An exciton in a dielectric quantum well

Both carriers lie in the midplane of a slab of width L = 4, with 7/3 times its surroundings' permittivity, so v = 1/r + 2Σ 0.4ⁿ/√(r² + 16n²) over n ≥ 1. In excitonic units the relative motion in the continuum plane has H = −½∇² + V, with V = −v. Enclose E, the lowest level with angular momentum m = 2.

Bounds are rounded outwards (lower ones down, upper ones up), and coefficients so as to lower each tangent and raise the parabola. Gaps and percentages come from the printed numbers.

On radial functions, with measure r dr, H = −½(d²/dr² + (1/r)d/dr) + 2/r² + V. Near 0, v ≈ 1/r + 0.2554, and far out v ≈ (7/3)/r − (1120/27)/r³. Since V ≥ −(7/3)/r, the Coulomb level with no nodes, n = 5/2, gives E ≥ −(7/3)²/(2·2.5²) = −98/225. V is convex in 1/r, so it lies above its tangent at r = 4.5, −0.0982 − 1.379/r. Hence E ≥ −0.0982 − 1.379²/(2·2.5²) ≥ −0.2504. V is concave in r², so it lies below the parabola −0.4638 + 0.003906r² that touches at r = 5.8. Its frequency is ω = √0.007812, so E ≤ −0.4638 + 3ω ≤ −0.1986.

The positive function ψ = r² (r + 4.8)^(1.392) exp(−0.69r) has
  Hψ/ψ = V − 0.23805 + 1/r + 1.68548/(r + 4.8) − 0.272832/(r + 4.8)².
Interval arithmetic shows that this exceeds −0.244 everywhere, so by Barta's theorem E does too.
Some values, each from the unrounded v:
r | r·v | V | tangent | parabola | Hψ/ψ
0.2 | 1.05 | −5.26 | −6.99 | −0.464 | −0.167
0.5 | 1.13 | −2.25 | −2.86 | −0.463 | −0.184
1 | 1.25 | −1.25 | −1.48 | −0.460 | −0.205
3 | 1.64 | −0.546 | −0.558 | −0.429 | −0.239
4 | 1.77 | −0.442 | −0.443 | −0.401 | −0.242
5 | 1.87 | −0.373 | −0.374 | −0.366 | −0.242
8 | 2.05 | −0.256 | −0.271 | −0.214 | −0.239
10 | 2.12 | −0.212 | −0.236 | −0.0732 | −0.237
30 | 2.29 | −0.0764 | −0.144 | 3.05 | −0.233

Temple's E ≥ ⟨H⟩ − variance/(ρ − ⟨H⟩) needs a floor ρ under all but one level of m = 2. The tangent at r = 7.4, with n = 7/2, gives −0.0477 − 1.669²/(2·3.5²) ≥ −0.1614. That is used as ρ. The trial φ = r² (1 + 0.26r)exp(−0.66r) has Hφ = r² (0.1228 − 0.056628r)exp(−0.66r) + (V + 1/r)φ, so ⟨H⟩ ≈ 0.14959 − 0.38953 = −0.23994, the first term being kinetic, with variance 2.15e-5. Subtracting 2.15e-5/0.0785 gives E ≥ −0.2403.

Lehmann's and Ritz's bounds from r² (1 + (α − 0.4)r)exp(−αr), with a geometric sequence of α chosen afresh in each row. The moments (uncertified) are Ritz's, and the variance is that of the mixture with the highest Temple bound. Gaps are relative to the binding at the best upper bound.
functions | first α | ratio | ⟨r⟩ | ⟨v⟩ | variance | lower | upper | gap/binding | seconds, given the α
1 | 0.66 | – | 5.40 | 0.390 | 2.2e-5 | −0.24022 | −0.23994 | 0.0012 | 0.006
2 | 0.54 | 1.2 | 5.37 | 0.391 | 2.3e-5 | −0.24014 | −0.23996 | 7.5e-4 | 0.008
3 | 0.54 | 1.3 | 5.37 | 0.390 | 1.2e-7 | −0.23999462 | −0.23999364 | 4.1e-6 | 0.01
5 | 0.7 | 1.2 | 5.37 | 0.390 | 7.2e-9 | −0.239994031 | −0.239993988 | 1.8e-7 | 0.01

So −0.239994031 ≤ E ≤ −0.239993988. Half of the variance comes from r < 1.8 with one function, and from r < 12 with 5. Relative to the binding energy, the earlier lower bounds fall short of the best upper one by 81% (Coulomb), 4.3% (tangent) and 1.7% (Barta).

Some low levels:
m, level | tangent | parabola | lower | upper
0, 1 | −2.26 | −0.748 | −2.25307 | −2.25306
1, 1 | −0.4525 | −0.325 | −0.43828 | −0.43827
0, 2 | −0.4525 | −0.1986 | −0.42877 | −0.42876
2, 1 | −0.2504 | −0.1986 | −0.24000 | −0.23999
1, 2 | −0.2504 | −0.1328 | −0.22291 | −0.22290
0, 3 | −0.2504 | −0.0936 | −0.21663 | −0.21662
So 2p lies at least 0.0095 below 2s, with which 1/r makes it degenerate. The first two s levels' upper bounds give binding energies in the ratio 5.3, against 9 for 1/r.